A stack of three layers of electrons and holes

Fermions with the Coulomb interaction fill parallel planes, each with density 1/(πr_s²) and a neutralizing background in that plane, with no tunnelling. In Hartree units, we bound the ground-state energy per particle, ε, for d = 0.6, 0.8 and 2.

Layer | Height z | Charge | r_s | Flavours | Principal masses
1 | 0 | −1 | 1 | 2 | 1
2 | d | 1 | 0.6 | 6 | 5, 25
3 | 2d | 1 | 0.6 | 2 | 1

Bounds on ε are rounded outwards (lower ones down, upper ones up). Gaps and the trial's gain come from the printed numbers.

A layer with ν flavours has kinetic energy at least t = 1/(ν m r_s²), and its Fermi sea has the exchange energy −8/(3π√ν r_s), with m the masses' geometric mean and exchange reduced by the ellipse. From above, each layer is independently a sea, a polarized sea or a crystal (a polarized determinant of Gaussians on a triangular lattice). Let x be its share of the particles.

Layer | Share x | t | Exchange | Best state | Kinetic | Potential
1 | 9/59 | 0.5000 | −0.600 | sea | 0.500 | −0.600
2 | 25/59 | 0.0414 | −0.555 | polarized | 0.248 | −1.359
3 | 25/59 | 1.3889 | −1.00 | sea | 1.389 | −1.000
So Σxt = 0.6823 and ε ≤ −0.32.

From below (Onsager, Lieb–Narnhofer), smear each charge of layer i, and its background, over a ball of radius Rᵢ, and let zᵢⱼ be the layers' distances. By Newton's theorem that can only lower repulsion, and leaves attraction alone if Rᵢ + Rⱼ ≤ zᵢⱼ. The smeared energy is positive, once the self-energies 3x/(5R) are added. A sheet's potential is −2πn|z|, so unsmearing the backgrounds costs xᵢ⟨|zᵢⱼ + h − h′| − zᵢⱼ⟩/r_s,j² for each ordered pair of layers, h and h′ being heights in their balls. Within a layer that's 18xR/(35r_s²). For hollow shells 3/5 and 18/35 become 1/2 and 2/3.

d = 0.6 | 1 | 2 | 3
R | 0.25 | 0.35 | 0.61
R/r_s | 0.25 | 0.58 | 1.0
self-energy | 0.3661 | 0.7264 | 0.4168
own background | 0.0196 | 0.2119 | 0.3692
Opposite charges about touch for 1–2 (0.25 + 0.35 ≤ 0.6). The overlap 2–3 (0.35 + 0.61 > 0.6) costs 0.0087. So ε ≥ 0.6823 − 1.5093 − 0.6007 − 0.0087, which certifies −1.44.

d = 0.8 | 1 | 2 | 3
R | 0.35 | 0.45 | 0.64
R/r_s | 0.35 | 0.75 | 1.1
self-energy | 0.2615 | 0.5650 | 0.3972
own background | 0.0275 | 0.2724 | 0.3874
Opposite charges about touch for 1–2 (0.35 + 0.45 ≤ 0.8). The overlap 2–3 (0.45 + 0.64 > 0.8) costs 0.0018. So ε ≥ 0.6823 − 1.2237 − 0.6873 − 0.0018, which certifies −1.24.

d = 2 | 1 | 2 | 3
R | 1.08 | 0.65 | 0.65
R/r_s | 1.1 | 1.1 | 1.1
self-energy | 0.0847 | 0.3911 | 0.3911
own background | 0.0847 | 0.3935 | 0.3935
No two layers' balls overlap. So ε ≥ 0.6823 − 0.8669 − 0.8717, which certifies −1.06.

ε ≥ | d = 0.6 | d = 0.8 | d = 2
equal shells | −1.49 (R = 0.3) | −1.24 (R = 0.4) | −1.15 (R = 0.55)
unequal shells | −1.36 | −1.21 | −1.13
unequal balls | −1.44 | −1.24 | −1.06
best gap/1.00, the trial's gain over Σxt | 104% | 89% | 74%